A four-state model of the dipole moment μ_y of triplet HSP, bounded by hand

HSP lies in the yz plane, with z pointing from S to P and H on the +y side. It has S–H = 1.36 Å, S–P = 2.11 Å and ∠HSP = 97°. Take the Coulomb Hamiltonian Ĥ of 10 electrons (22 more are frozen) in 8 orbitals: 10a′² 11a′² 12a′² 3a″² 13a′¹ 4a″¹ of Hartree–Fock (ROHF) in cc-pVDZ, and the 2 virtual combinations closest to the STO-3G space. A is the dipole moment μ_y, Σqy over all charges q, about the centre of nuclear charge (in D).

Keep only the ROHF determinant Φ and the normalized parts 12a′² → 14a′² of ĤΦ, 11a′ → 15a′ of AΦ and 11a′² → 15a′² of ĤΦ. In that order, rounding defines a finite model. With rows separated by semicolons, the energy above Φ's, in 0.01 Eh, is
H = [0, 8, 0, 10; 8, 89, 0, 0; 0, 0, 70, −9; 10, 0, −9, 129],
and A = 1.023 + 0.1B, with
B = [0, 0, 44, 0; 0, −2, 0, 0; 44, 0, −27, 44; 0, 0, 44, −54].
Enclose ⟨B⟩ in the lowest eigenvector ψ of H, whose eigenvalue is E₀. Bounds are rounded outwards.

The bounds on s² and 2sΔ, and the second proof's energy U, are rounded up before they are used. Widths and the percentage come from the printed numbers.

Without its first row and column, H has Gershgorin discs that start at 89, 70 − 9 = 61 and 129 − 9 = 120. By interlacing, its second eigenvalue is at least β = 61. The discs of B give −115 ≤ B ≤ 61. A trial vector with mean energy U and variance σ² is within an angle of ψ whose sine s obeys s² ≤ σ²/(σ² + (β − U)²). If B has mean b and variance Δ² in it, splitting ψ along and across it gives b − 2sΔ − s²(b + 115) ≤ ⟨B⟩ ≤ b + 2sΔ + s²(61 − b).

Φ itself has U = b = 0, σ² = 8² + 10² = 164 and Δ² = 44² = 1936. So s² ≤ 164/(164 + 61²) ≈ 0.0423, 2sΔ ≤ 18.1, and ⟨B⟩ lies in [−23, 21].

First-order perturbation theory gives (1, −8/89, 0/70, −10/129), and 20 times that rounds to v = (20, −2, 0, −2). Then v·v = 408, Hv = (−36, −18, 18, −58) and Bv = (0, 4, 792, 108), so U = −568/408 ≈ −1.3922, σ² = 5308/408 − U² ≈ 11.072, b = −224/408 ≈ −0.549 and Δ² = 638944/408 − b² ≈ 1566. So s² ≤ 11.072/(11.072 + 62.392²) ≈ 0.00284, 2sΔ ≤ 4.22, and ⟨B⟩ lies in [−5.1, 3.9].

Correcting each entry but the first by its residual over H_ii − U gives (20, −2 + 20.8/90.4, −18/71.4, −2 + 60.8/130.4), and 5 times that rounds to v = (100, −9, −1, −8). Then v·v = 10146, Hv = (−152, −1, 2, −23) and Bv = (−44, 18, 4075, 388), so U = −15009/10146 ≈ −1.479302, σ² = 23638/10146 − U² ≈ 0.14145, b = −11741/10146 ≈ −1.157 and Δ² = 16758429/10146 − b² ≈ 1650. So s² ≤ 0.14145/(0.14145 + 62.479²) ≈ 3.63×10⁻⁵, 2sΔ ≤ 0.490, and ⟨B⟩ lies in [−1.66, −0.66].

A second proof needs no gap. If H + λB − L is positive, its mean in ψ gives λ⟨B⟩ ≥ L − E₀ ≥ L − U, with U = −1.4793 from the last v. Each L is just under the lowest eigenvalue of H + λB, found numerically, at the best of 12 round λ of each sign. For λ = 0.01 and L = −1.4941 that matrix is [1.4941, 8, 0.44, 10; 8, 90.4741, 0, 0; 0.44, 0, 71.2241, −8.56; 10, 0, −8.56, 129.9541]. Eliminating from the last row up, exactly but shown rounded, leaves [0.7246, 8, 1.09869; 8, 90.4741, 0; 1.09869, 0, 70.66026], then [0.70751, 8; 8, 90.4741], and finally 0.70751 − 8²/90.4741 ≈ 0.0001. All pivots are positive, so ⟨B⟩ ≥ (−1.4941 + 1.4793)/0.01 = −1.48.

For λ = −0.01 and L = −1.4717 that matrix is [1.4717, 8, −0.44, 10; 8, 90.4917, 0, 0; −0.44, 0, 71.7417, −9.44; 10, 0, −9.44, 131.0117]. Eliminating from the last row up, exactly but shown rounded, leaves [0.70841, 8, 0.28055; 8, 90.4917, 0; 0.28055, 0, 71.0615], then [0.7073, 8; 8, 90.4917], and finally 0.7073 − 8²/90.4917 ≈ 5×10⁻⁵. All pivots are positive, so ⟨B⟩ ≤ (−1.4717 + 1.4793)/(−0.01) = −0.76.

The second proof's interval is 1.4 times narrower than the first proof's best. Together they put ⟨B⟩ in [−1.48, −0.76], and this model's ⟨A⟩ in [0.875, 0.947] D. Diagonalization (uncertified) gives E₀ = −1.4804, a second eigenvalue of 68.7 against β = 61, and ⟨B⟩ = −1.116, of whose size the width is 65%. With all ³A″ states of these orbitals, ⟨A⟩ would be 0.93; the bounds cover neither the truncation nor the rounding.